Gap of a valence-bond solid of spin 3

An infinite chain repeats the sites A, B, of spins 3, 3. H = Σhᵢ has 2P(6) on AB and P(2) + P(3) + P(4) + P(5) + P(6) on BA, where P(J) projects two neighbours on total spin J. Bound the bulk gap Δ.

All bounds are rounded outwards (lower ones down, upper ones up). The percentage width comes from the printed bounds, as does the percentage after “at least”, which is rounded down.

The ground state Ω has n = 1, 5 spin-½ singlets on AB, BA, which caps J at 5, 1, and is unique by the AKLT argument. With x = Sᵢ·Sᵢ₊₁:
AB: J = 0, 1, 2, 3, 4, 5, 6 has x = −12, −11, −9, −6, −2, 3, 9, so h = (x + 12)(x + 11)(x + 9)(x + 6)(x + 2)(x − 3)/3742200
BA: J = 0, 1, 2, 3, 4, 5, 6 has x = −12, −11, −9, −6, −2, 3, 9, so h = (x + 12)(x + 11)(5x⁴ − 26x³ − 207x² + 36x + 3132)/226800

Upper bounds. The single mode ΣuᵢSᵢᶻΩ is orthogonal to Ω. Sᵢᶻ raises a bond's total spin J by at most 1, so the bond costs K|uᵢ − uᵢ₊₁|², with K the product of the top J's probability, the mean squared matrix element and the first penalty. Correlations are ⟨SᵢᶻSⱼᶻ⟩ = (Sᵢ+1)(Sⱼ+1)/3 times −n/(n+2) for each bond between.
bond | J: probability | squared element | K | −n/(n+2)
AB | 0: 1/21, 1: 20/147, 2: 10/49, 3: 5/21, 4: 11/49, 5: 22/147 | 5 → 6: 13/22 | 26/147 | −1/3
BA | 0: 3/7, 1: 4/7 | 1 → 2: 5/2 | 10/7 | −5/7
For uᵢ = (−1)ⁱ a cell has energy 944/147 and squared norm 88/3, so Δ ≤ 118/539. Optimizing a plane wave that alters Ω's matrix-product tensors on 1, 2 sites (16, 184 parameters, 0.07 s) gives Δ ≤ 0.199, 0.150 at a phase per cell of 0. On 1 site, waves with Sᶻ = 0, 1, 2 give 0.199, 0.199, 0.677.

On three sites the penalized spins of the two bonds overlap by 6j symbols. The lowest sectors of h₁ + h₂ with several states in which both bonds can be penalized:
sites | total spin | bond spins | overlaps | least nonzero level
ABA | 3 | 6 × 2,3,4,5,6 | [[5√65/84,√91/42,3√13/154,√143/924,1/924]] | (E − 1)⁴(392E² − 1176E + 559) = 0, E = (42 − √646)/28
ABA | 4 | 6 × 2,3,4,5,6 | [[√65/12,√1001/66,√195/66,√55/132,1/132]] | (E − 1)⁴(24E² − 72E + 13) = 0, E = (18 − √246)/12
ABA | 5 | 6 × 2,3,4,5,6 | [[√1430/66,√2002/66,3√10/22,√110/66,1/33]] | 1
ABA | 6 | 6 × 3,4,5,6 | [[√462/33,3√6/11,2√33/33,1/11]] | 1
ABA | 7 | 6 × 4,5,6 | [[2√17/11,√187/22,5/22]] | 1
ABA | 8 | 6 × 5,6 | [[√3/2,1/2]] | 1
BAB has the same least levels as ABA.
Over all sectors, listed or not, the nonzero levels are at least 0.1929 on ABA and BAB. As H² ≥ Σ(hᵢ + hᵢ₊₁)² − Σhᵢ², and h² is at most its largest weight times h, H² ≥ γH holds with γ, set by AB, equal to 0.1929 + 0.1929 − 2, which is not positive.

Lower bounds. Let εₘ be the least nonzero level of m consecutive terms with open ends. Terms more than 1 apart commute, so their products are ≥ 0, and ‖h‖ ≤ 2. Squaring the block and adding its translates, as Knabe did, then gives Δ ≥ (mεₘ − 2)/(m − 1), which no length below makes positive. More flexibly, a semidefinite program makes Σᵢⱼhᵢhⱼ/(m − |i − j|) − γΣhᵢ/m + Y⊗1 − 1⊗Y ≥ 0 on the block, where Y acts on the excited states of m − 1 terms, within each total spin. Over all translates Y cancels and only distant products are missing, so H² ≥ γH and Δ ≥ γ.
m | largest matrix | εₘ ≥ | its total spin and sites | unknowns in Y | γ | seconds
2 | 7 | 0.1929 | 4, ABA | 6 | fails (≈ −0.97) | 0.05
3 | 33 | 0.1660 | 3, ABAB | 188 | fails (≈ −0.011) | 0.4
4 | 189 | 0.1698 | 4, ABABA | 5778 | 0.125 | 54

What mattered at m = 4. Each version of that inequality is limited by a worst block state (uncertified), whose products at distance 0, 1, … add up to about the best γ, in units of its energy. With Y = 0 it has 15, 35, 35, 15% of its energy on successive terms (averaged over degenerate states), whereas Y forces equal shares, on average over where the block starts.
version | % of its energy in the leading parts of h | products by distance | γ
Y = 0 | BA(2): 50, AB(6): 36, BA(3): 12, BA(4): 2, the rest: <1 | 1.362, −1.697, 0.193, 0.005 | none
no products beyond distance 1 | BA(2): 44, AB(6): 36, BA(3): 17, BA(4): 3, the rest: <1 | 1.364, −1.667 | none
full | BA(2): 54, AB(6): 36, BA(3): 9, BA(4): 1, the rest: <1 | 1.359, −1.472, 0.231, 0.008 | 0.125

So 0.125 ≤ Δ ≤ 0.150, a width of 17% of the upper bound. The bound from the best explicit u above is too high by at least 45%.